3 spin-polarized fermions with Coulomb, linear and harmonic forces in 2D

In the 2D continuum (ħ = 1), 3 spin-polarized fermions have H = Σ pᵢ²/2 + Σ (−1/rᵢⱼ + rᵢⱼ + rᵢⱼ²), with 3 pairs. Bound the lowest energy E at zero total momentum.

Final and intermediate bounds are rounded outwards (lower ones down, upper ones up), with their coefficients rounded in the safe direction. Gaps come from the printed numbers.

1. Hall and Post's identity. At zero total momentum Σ pᵢ² = Σ (pᵢ − pⱼ)²/3, so H is 2/3 of a sum over pairs of h = −∇² − 3/(2r) + 3r/2 + 3r²/2. All 3 pairs are odd in r.

2. A Coulomb envelope. Positive powers of r are convex in 1/r, so they lie above their tangents, and −∇² − g/r ≥ −g²/(2ℓ + 1)² at angular momentum ℓ.
Touching at r = 0.9, h ≥ −∇² + 6.345 − 4.902/r ≥ 6.345 − 4.902²/9 ≥ 3.6750 for odd pairs.
So E ≥ 2·3.6750 = 7.35.

3. Local energies. If φu > 0 and Q = r(h − ε)(φu)/φ ≥ 0, then h ≥ ε at that angular momentum, by Barta's inequality. The polynomial u is the series solution of Q = 0, cut off and rounded down.
Odd pairs are lowest at ℓ = 1.
ε = 4.81, φ = r·exp(−1.2r − 0.48r²): Q = −ru″ − (3 − 2.4r − 1.92r²)u′ + (2.1 − 2.41r − 0.804r² + 0.5784r³)u.
Then u = 1 + 0.7r gives Q ≥ 0.74r − 1.15r² + 0.0156r³ + 0.404r⁴ ≥ r(r − 0.962)²(0.7928 + 0.404r), term by term.
ε = 4.86, φ = r·exp(−1.5r − 0.48r²): Q = −ru″ − (3 − 3r − 1.92r²)u′ + (3 − 3.27r − 1.38r² + 0.5784r³)u.
Then u = 1 + r + 0.34r² gives Q ≥ 0.01r + 0.33r² − 0.608r³ + 0.109r⁴ + 0.196r⁵ ≥ r²(r − 0.85)²(0.442 + 0.196r), term by term.
ε = 4.902, φ = r·exp(−1.9r − 0.48r²): Q = −ru″ − (3 − 3.8r − 1.92r²)u′ + (4.2 − 4.672r − 2.148r² + 0.5784r³)u.
Then u = 1 + 1.4r + 0.816r² + 0.2418r³ gives Q ≥ 0.001r² + 0.66436r³ − 0.67993r⁴ − 0.047412r⁵ + 0.13985r⁶ ≥ r³(r − 1.392)²(0.34193 + 0.13985r), term by term.
The first polynomial gives E ≥ 2·4.81 = 9.62, and the last E ≥ 2·4.902 = 9.804.

4. A trial state. Fill the unit oscillator's orbitals, labelled by right and left circular quanta: (0,0) (1,0) (0,1) for all spins parallel. The pair distribution follows from the form factors ⟨a|e^(ik·r)|b⟩, quoted without e^(−x/2), where x = k²/2. Each mode contributes the Laguerre polynomial Lₙ(y) on the diagonal, and the squared modulus (m!/n!)y^(n−m)[Lₘ^(n−m)(y)]² between m < n quanta, with y = x/2. The squared form factors between different orbitals are x/2 for (0,0)(1,0), (0,0)(0,1); x²/4 for (1,0)(0,1).
The diagonal form factors sum to 3 − x, whose square is 9 − 6x + x².
Exchange removes the sum of all squared moduli, 3 + x².
Halving the rest, Σ⟨e^(ik·rᵢⱼ)⟩ = (3 − 3x)e^(−x). By Fourier transformation, xʲe^(−x) adds to ⟨rˢ⟩ the Gaussian's value times (−s/2)(1 − s/2)…(j − 1 − s/2).
In Σ⟨1/rᵢⱼ⟩ the powers of x count as 1, 1/2 times √(π/2), which gives (3 − 3/2)·√(π/2) ≥ 1.8799.
In Σ⟨rᵢⱼ⟩ the powers of x count as 1, −1/2 times √(π/2), which gives (3 + 3/2)·√(π/2) ≤ 5.6400.
In Σ⟨rᵢⱼ²⟩ the powers of x count as 1, −1 times 2, which gives (3 + 3)·2 = 12.
No particle can lose a quantum, so the centre of mass is in its ground state, and the relative motion has the oscillator energy 2 + 2 = 4, half of it kinetic.

5. The upper bound. Stretching that state by t gives ⟨H⟩ ≤ 2/t² − 1.8799/t + 5.64t + 12t². At t = 0.54, E ≤ 9.923.

Result: 9.804 ≤ E ≤ 9.923. Relative to the trial state's kinetic energy, 2/0.54² ≈ 6.86, the gaps are 37.5% (Coulomb envelope), 4.4% (first polynomial) and 1.7% (last polynomial). The pair's numerical solution, which guided each ε, would give 9.860 (uncertified).

Second case. 3 spin-polarized fermions have H = Σ pᵢ²/2 + Σ (−2/rᵢⱼ + rᵢⱼ + rᵢⱼ²/4), with 3 pairs.

1. Hall and Post's identity. At zero total momentum Σ pᵢ² = Σ (pᵢ − pⱼ)²/3, so H is 2/3 of a sum over pairs of h = −∇² − 3/r + 3r/2 + 3r²/8. All 3 pairs are odd in r.

2. A Coulomb envelope.
Touching at r = 0.9, h ≥ −∇² + 3.61125 − 4.76175/r ≥ 3.61125 − 4.76175²/9 ≥ 1.091 for odd pairs.
So E ≥ 2·1.091 ≥ 2.18.

3. Local energies.
Odd pairs are lowest at ℓ = 1.
ε = 1.68, φ = r·exp(−1.5r − 0.24r²): Q = −ru″ − (3 − 3r − 0.96r²)u′ + (1.5 − 2.01r + 0.06r² + 0.1446r³)u.
Then u = 1 + 0.5r gives Q ≥ 0.24r − 0.465r² + 0.174r³ + 0.0723r⁴ ≥ r(r − 0.87)²(0.299 + 0.0723r), term by term.
ε = 1.730, φ = r·exp(−1.8r − 0.24r²): Q = −ru″ − (3 − 3.6r − 0.96r²)u′ + (2.4 − 3.05r − 0.228r² + 0.1446r³)u.
Then u = 1 + 0.8r + 0.218r² gives Q ≥ 0.006r + 0.1928r² − 0.2842r³ + 0.06597r⁴ + 0.03152r⁵ ≥ r²(r − 1.172)²(0.13985 + 0.03152r), term by term.
The first polynomial gives E ≥ 2·1.68 = 3.36, and the last E ≥ 2·1.730 = 3.46.

4. A trial state. As in the last case.

5. The upper bound. Stretching that state by t gives ⟨H⟩ ≤ 2/t² − 3.7598/t + 5.64t + 3t². At t = 0.58, E ≤ 3.75.

Result: 3.46 ≤ E ≤ 3.75. Relative to the trial state's kinetic energy, 2/0.58² ≈ 5.95, the gaps are 26.4% (Coulomb envelope), 6.6% (first polynomial) and 4.9% (last polynomial). The pair's numerical solution would give 3.50 (uncertified).

Third case. 3 spin-polarized fermions have H = Σ pᵢ²/2 + Σ (1/rᵢⱼ + 2rᵢⱼ + rᵢⱼ²/2), with 3 pairs.

1. Hall and Post's identity. At zero total momentum Σ pᵢ² = Σ (pᵢ − pⱼ)²/3, so H is 2/3 of a sum over pairs of h = −∇² + 3/(2r) + 3r + 3r²/4. All 3 pairs are odd in r.

2. A Coulomb envelope.
Touching at r = 1.1, h ≥ −∇² + 9.3225 − 4.1265/r ≥ 9.3225 − 4.1265²/9 ≥ 7.4304 for odd pairs.
So E ≥ 2·7.4304 ≥ 14.860.

3. Local energies.
Odd pairs are lowest at ℓ = 1.
ε = 8.3, φ = r·exp(−r − 0.34r²): Q = −ru″ − (3 − 2r − 1.36r²)u′ + (4.5 − 6.58r + 1.64r² + 0.2876r³)u.
Then u = 1 + 1.5r gives Q ≥ 3.17r − 6.19r² + 2.74r³ + 0.431r⁴ ≥ r(r − 0.93)²(3.54 + 0.431r), term by term.
ε = 8.58, φ = r·exp(−1.6r − 0.34r²): Q = −ru″ − (3 − 3.2r − 1.36r²)u′ + (6.3 − 8.42r + 0.824r² + 0.2876r³)u.
Then u = 1 + 2.1r + 1.44r² gives Q ≥ 0.01r + 4.286r² − 6.19r³ + 1.790r⁴ + 0.4141r⁵ ≥ r²(r − 1.22)²(2.800 + 0.4141r), term by term.
ε = 8.67, φ = r·exp(−2r − 0.34r²): Q = −ru″ − (3 − 4r − 1.36r²)u′ + (7.5 − 9.95r + 0.28r² + 0.2876r³)u.
Then u = 1 + 2.5r + 2.35r² + 1.015r³ gives Q ≥ 0.005r² + 3.7896r³ − 4.5811r⁴ + 0.96006r⁵ + 0.29191r⁶ ≥ r³(r − 1.441)²(1.8013 + 0.29191r), term by term.
ε = 8.70, φ = r·exp(−2.3r − 0.34r²): Q = −ru″ − (3 − 4.6r − 1.36r²)u′ + (8.4 − 11.27r − 0.128r² + 0.2876r³)u.
Then u = 1 + 2.8r + 3.14r² + 1.82r³ + 0.561r⁴ gives Q ≥ 0.01r + 0.088r² + 0.0222r³ + 2.352r⁴ − 2.601r⁵ + 0.4516r⁶ + 0.1613r⁷ ≥ r⁴(r − 1.566)²(0.95679 + 0.1613r), term by term.
The first polynomial gives E ≥ 2·8.3 = 16.6, and the last E ≥ 2·8.70 = 17.4.

4. A trial state. Fill the unit oscillator's orbitals, labelled by right and left circular quanta: (0,0) (1,0) (0,1) for all spins parallel. The squared form factors between different orbitals are x/2 for (0,0)(1,0), (0,0)(0,1); x²/4 for (1,0)(0,1).
The diagonal form factors sum to 3 − x, whose square is 9 − 6x + x².
Exchange removes the sum of all squared moduli, 3 + x².
Halving the rest, Σ⟨e^(ik·rᵢⱼ)⟩ = (3 − 3x)e^(−x).
In Σ⟨1/rᵢⱼ⟩ the powers of x count as 1, 1/2 times √(π/2), which gives (3 − 3/2)·√(π/2) ≤ 1.8800.
In Σ⟨rᵢⱼ⟩ the powers of x count as 1, −1/2 times √(π/2), which gives (3 + 3/2)·√(π/2) ≤ 5.6400.
In Σ⟨rᵢⱼ²⟩ the powers of x count as 1, −1 times 2, which gives (3 + 3)·2 = 12.
No particle can lose a quantum, so the centre of mass is in its ground state, and the relative motion has the oscillator energy 2 + 2 = 4, half of it kinetic.

5. The upper bound. Stretching that state by t gives ⟨H⟩ ≤ 2/t² + 1.88/t + 11.28t + 6t². At t = 0.65, E ≤ 17.494.

Result: 17.4 ≤ E ≤ 17.494. Relative to the trial state's kinetic energy, 2/0.65² ≈ 4.73, the gaps are 55.7% (Coulomb envelope), 18.9% (first polynomial) and 2.0% (last polynomial). The pair's numerical solution would give 17.486 (uncertified).